Bounds from closed walks for the Hubbard model on a chain with four-rings and five sites per cell at n = 1

Spin-½ electrons move on an infinite one-dimensional lattice with sites A, B, C, D and E in each cell. Each cell's bonds, with the far end's cell offset in brackets, are of two types:
  α: A–D, C–E, with t = 1
  β: A–B, B–C, A–B(1), C–B(1), with t = 2
Coordination numbers are 3 for A and C, 4 for B, and 1 for D and E.

  H = −Σ_bonds t T_ij + Σ_sites U d_i,

with T_ij = Σ_σ (c†_iσ c_jσ + h.c.), n_i = n_i↑ + n_i↓ and d_i = n_i↑ n_i↓. Here U = 4. There is n = 1 electron per site, and e is the ground-state energy per site. What do closed walks prove about e and ⟨d⟩?

Bounds are rounded outwards (lower ones down, upper ones up). Gaps come from the printed bounds, as does the percentage after “at least”, which is rounded down.

The Langer–Mattis bound. The lattice is bipartite, with A and C on one side and B, D and E on the other, so averaging over particle–hole conjugation makes every ⟨n_iσ⟩ = ½. Then b_iσ = (2n_i,−σ − 1)c_iσ has {b, b†} = 1 and ⟨{c, b†}⟩ = 0, so c and b obey Pauli's principle as two orbitals would. Since d = (c†b + b†c)/4 + n_σ/2, H is quadratic in them apart from U/4 per site, and a level ε of the hopping matrix gives the block [[ε, 0.5], [0.5, 0]] for each spin. Filling the negative levels gives
  e ≥ 1 − avg √(ε² + 1),
where avg is the mean over that matrix's spectrum. The Fermi sea in a staggered magnetic field ±Δ has ⟨d_i⟩ = ¼ − m_i², m_i being its staggered shift of ⟨n_i↑⟩. With |U|m² ≥ 2Δm − Δ²/|U|,
  e ≤ 1 + Δ²/4 − avg √(ε² + Δ²).

At wave number k the levels solve ε⁵ − (18 + 16 cos k)ε³ + (17 + 16 cos k)ε = 0. Let w count the walks of j steps to each site, weighted by the product of their t. Then Σw², averaged over the start, is M_2j = avg ε^2j.
  From A (and likewise C), by j:
    1: 2 on B, B(1); 1 on D. Σw² = 9.
    2: 9 on A; 8 on C; 4 on A(−1), C(−1), A(1), C(1). Σw² = 209.
    3: 50 on B, B(1); 16 on B(−1), B(2); 9 on D; 8 on E; 4 on D(−1), E(−1), D(1), E(1). Σw² = 5721.
    4: 209 on A; 208 on C; 136 on A(−1), C(−1), A(1), C(1); 32 on A(−2), C(−2), A(2), C(2). Σw² = 165025.
    5: 1378 on B, B(1); 672 on B(−1), B(2); 209 on D; 208 on E; 136 on D(−1), E(−1), D(1), E(1); 128 on B(−2), B(3); 32 on D(−2), E(−2), D(2), E(2). Σw² = 4898729.
    6: 5721 on A; 5720 on C; 4236 on A(−1), C(−1), A(1), C(1); 1632 on A(−2), C(−2), A(2), C(2); 256 on A(−3), C(−3), A(3), C(3). Σw² = 148138865.
  From B, by j:
    1: 2 on A(−1), C(−1), A, C. Σw² = 16.
    2: 16 on B; 8 on B(−1), B(1); 2 on D(−1), E(−1), D, E. Σw² = 400.
    3: 50 on A(−1), C(−1), A, C; 16 on A(−2), C(−2), A(1), C(1). Σw² = 11024.
    4: 400 on B; 264 on B(−1), B(1); 64 on B(−2), B(2); 50 on D(−1), E(−1), D, E; 16 on D(−2), E(−2), D(1), E(1). Σw² = 318608.
    5: 1378 on A(−1), C(−1), A, C; 672 on A(−2), C(−2), A(1), C(1); 128 on A(−3), C(−3), A(2), C(2). Σw² = 9467408.
    6: 11024 on B; 8200 on B(−1), B(1); 3200 on B(−2), B(2); 1378 on D(−1), E(−1), D, E; 672 on D(−2), E(−2), D(1), E(1); 512 on B(−3), B(3); 128 on D(−3), E(−3), D(2), E(2). Σw² = 286480272.
  From D (and likewise E), by j:
    1: 1 on A. Σw² = 1.
    2: 2 on B, B(1); 1 on D. Σw² = 9.
    3: 9 on A; 8 on C; 4 on A(−1), C(−1), A(1), C(1). Σw² = 209.
    4: 50 on B, B(1); 16 on B(−1), B(2); 9 on D; 8 on E; 4 on D(−1), E(−1), D(1), E(1). Σw² = 5721.
    5: 209 on A; 208 on C; 136 on A(−1), C(−1), A(1), C(1); 32 on A(−2), C(−2), A(2), C(2). Σw² = 165025.
    6: 1378 on B, B(1); 672 on B(−1), B(2); 209 on D; 208 on E; 136 on D(−1), E(−1), D(1), E(1); 128 on B(−2), B(3); 32 on D(−2), E(−2), D(2), E(2). Σw² = 4898729.
So M_2 = (2 × 9 + 16 + 2 × 1)/5 = 7.2, M_4 = (2 × 209 + 400 + 2 × 9)/5 = 167.2, M_6 = (2 × 5721 + 11024 + 2 × 209)/5 = 4576.8, M_8 = (2 × 165025 + 318608 + 2 × 5721)/5 = 132020, M_10 = 3918983.2 and M_12 = 118511092.

In x = ε², the square root has negative even derivatives and positive odd ones. So Gauss's quadrature overestimates its mean, and Radau's, with an extra node at x = 0, underestimates it.
  One Gauss node, at M_2: e ≥ 1 − √(7.2 + 1) ≥ −1.8636.
  One Radau node, at M_4/M_2 = 209/9 with weight M_2²/M_4 = 324/1045, and Δ = 1.6: 1 + 0.64 − (721/1045) × 1.6 − (324/1045)√(209/9 + 2.56) gives e ≤ −1.0382.
More nodes are zeros of the orthogonal polynomials P_(j+1) = εP_j − a_j P_(j−1), with a_j = 7.2, 721/45, 39040/6489, 344961/43981, ≈10.159, ≈6.1485. Numbers marked ≈ are rounded from exact fractions, which the later steps use. An equation with ≈ has rounded coefficients, and the nodes solve the exact one. Each sum is of weight × square root, and its bound is certified from unrounded values.
  Gauss, to M_6: 721x² − 21081x + 31232 = 0 at 1.56533 and 27.67323; 0.78418 × 1.60166 + 0.21582 × 5.35474 ≈ 2.41165, so e ≥ −1.4117.
  Radau, to M_8, Δ = 1.45: 61x² − 2262x + 13753 = 0 at 7.66399 and 29.41798; 0.55739 × 1.45000 + 0.26757 × 3.12514 + 0.17504 × 5.61431 ≈ 2.62714, so e ≤ −1.1015.
  Gauss, to M_10: x³ − 47.241x² + 522.5x − 440.07 ≈ 0 at 0.91675, 15.64835 and 30.67594; 0.71554 × 1.38447 + 0.14520 × 4.08024 + 0.13926 × 5.62814 ≈ 2.36687, so e ≥ −1.3669.
  Radau, to M_12, Δ = 1.39: x³ − 53.39x² + 750.49x − 1826.3 ≈ 0 at 3.06233, 19.09468 and 31.23250; 0.42308 × 1.39000 + 0.32970 × 2.23482 + 0.12613 × 4.58550 + 0.12109 × 5.75887 ≈ 2.60061, so e ≤ −1.1175.
Walks of 16 steps give −1.3582 ≤ e ≤ −1.1215, and of 24 steps give −1.3540 ≤ e ≤ −1.1225, and of 32 steps give −1.3530 ≤ e ≤ −1.1225, in <0.1 s. By Radau's rule the lower formula is at most −1.3527.

Anderson's bound instead spreads one cell of H − μN over equivalent terms of an operator h on the sites A0 B0 C0 D0 E0 B1, numbered from 1, and takes its lowest level over all particle numbers. Sites are named by position, so B1 is site B of cell 1. The best weights, at μ = 2, round to
  h = −2(T_14 + T_35)/2 − 8(T_12 + T_16 + T_23 + T_36)/4 + 8(d_1 + d_3)/2 + 4(d_2 + d_6)/2 + 8(d_4 + d_5)/2 − 4(n_1 + n_3)/2 − 2(n_2 + n_6)/2 − 4(n_4 + n_5)/2.
With 0, 1, 2, … electrons the lowest levels are about 0.00, −5.69, −10.79, −13.37, −15.50, −16.50, −17.041, −16.50, −15.50, −13.37, −10.79, −5.69, 0.00. The proved minimum gives e ≥ [−17.0409 + 2 × 5]/5 ≥ −1.4082.
Below, U varies, and the best bounds' gap is relative to |upper bound|.
U | Langer–Mattis | cluster | upper bound | gap
1 | −1.7504 | −1.8503 | −1.6846 | 3.9%
2 | −1.5890 | −1.6797 | −1.4633 | 8.6%
4 | −1.3530 | −1.4082 | −1.1225 | 21%
8 | −1.0484 | −1.0502 | −0.7447 | 41%
16 | −0.7113 | −0.6866 | −0.4247 | 62%
The cluster is better at U = 16. At large U the two formulas tend to −14.4/|U| and −7.2/|U|.

At U = 4, a matrix-product state of bond dimension 100 improves the upper bound to −1.2268, so at least 45% of the gap between the two 32-step bounds lies on the upper side. Thus −1.3530 ≤ e ≤ −1.2268. The lower bound comes from walks of 32 steps, by a separate certificate that is not shown. Since e is concave in U with slope ⟨d⟩, the chord to U = 16 gives ⟨d⟩ ≥ (−0.6866 + 1.2268)/12 ≥ 0.045, and that to U = 1 gives ⟨d⟩ ≤ (−1.2268 + 1.7504)/3 ≤ 0.175. Uncertified, the 32-step lower bound's slope is 0.099, and the best trial state has 0.125.